Gap of an XYZ ferromagnet at its factorizing field on the kagome lattice

Spins ½ sit on the kagome lattice (each site has 4 neighbours). H sums a term h over the bonds: P + 2Q, where P projects on 3|↑↑⟩ − 5|↓↓⟩ and Q on the singlet. Bound the least nonzero level Δ in the limit of large tori.

All bounds are rounded outwards (lower ones down, upper ones up). The percentage width comes from the printed bounds.

In Pauli matrices, h = 3/4 − (49/68)XX′ − (19/68)YY′ − (1/4)ZZ′ − (2/17)(Z + Z′). The two uniform products of |↑⟩ ± (√15/5)|↓⟩ have zero energy, and overlap by 1/4 per site.

Upper bounds. Call one ground state's spin 0 and the orthogonal spin 1. Then h gives 01 the energy 49/34 and 11 the energy 2/17, with amplitude −19/34 for 01 ↔ 10 and −√15/17 for 01 ↔ 11. Waves of a few flips become orthogonal to both ground states on large tori. One flip spread evenly over all sites costs 4 × 15/17 = 60/17. The normalized uniform waves of one flip and two on bonds have the matrix [[60/17,−2√30/17], [−2√30/17,130/17]], whose lowest level gives Δ ≤ 3.44. Bloch waves of all configurations within 1, 2 moves of one flip (9, 35 per cell, 0.05 s) give 3.44, 3.42, and 96.8% of the best one's weight is on single flips. Allowing up to 5 moves gains nothing in the first 3 digits.

Lower bounds come from H² ≥ γH. In H², products of disjoint bonds are ≥ 0, and adjacent ones obey {h,h′} ≥ −c(h + h′), with c set by the worse parity sector of three spins:
on ↓↑↑, ↑↓↑, ↑↑↓, ↓↓↓: h + h′ = [[43,−34,0,−15], [−34,68,−34,0], [0,−34,43,−15], [−15,0,−15,50]]/34, {h,h′} = [[612,−1462,1381,−885], [−1462,2312,−1462,1020], [1381,−1462,612,−885], [−885,1020,−885,1250]]/1156, c = 0.5260 ≤ 0.526
Also h ≤ h² ≤ 2h. So each bond is left with γ = 1 − 6 × 0.526 ≈ −2.2, which proves nothing.

Knabe's argument squares the star of bonds at each site, which counts each adjacent pair once and each h² twice. The star of 4 has gap ≥ 1.057 (a root of 1156x⁴ − 16796x³ + 80609x² − 142264x + 78720). Then each bond is left with γ = 1.057 + 1.057 − 2, and Δ ≥ 0.114.
The triangles of bonds have gap 26/17. Square each instead, correct the count of h², and pay c for the adjacent pairs left over. Then each bond is left with γ = 1 × 26/17 − 4 × 0.526 ≈ −0.57, which proves nothing.

A semidefinite program instead splits H² − γH, sharing out its nearby products and each P and Q among clusters so that every cluster's operator is ≥ 0:
clusters added | shapes so far | unknown weights | Δ ≥ | seconds
three connected sites | 2 | 4 | 0.808 | 0.02
a site with its neighbours and all their mutual bonds | 3 | 13 | 1.73 | 0.05
loops of 3 and 6 sites | 4 | 18 | 1.84 | 0.1
all connected sets of 4 | 7 | 40 | 1.96 | 0.1
all connected sets of 5 | 15 | 137 | 2.52 | 0.3
two loops with a common bond, up to 7 sites | 16 | 163 | 3.10 | 0.5
Without the products of disjoint bonds, the last row would give 1.46.

So 3.10 ≤ Δ ≤ 3.42, a width of 9.4% of the upper bound.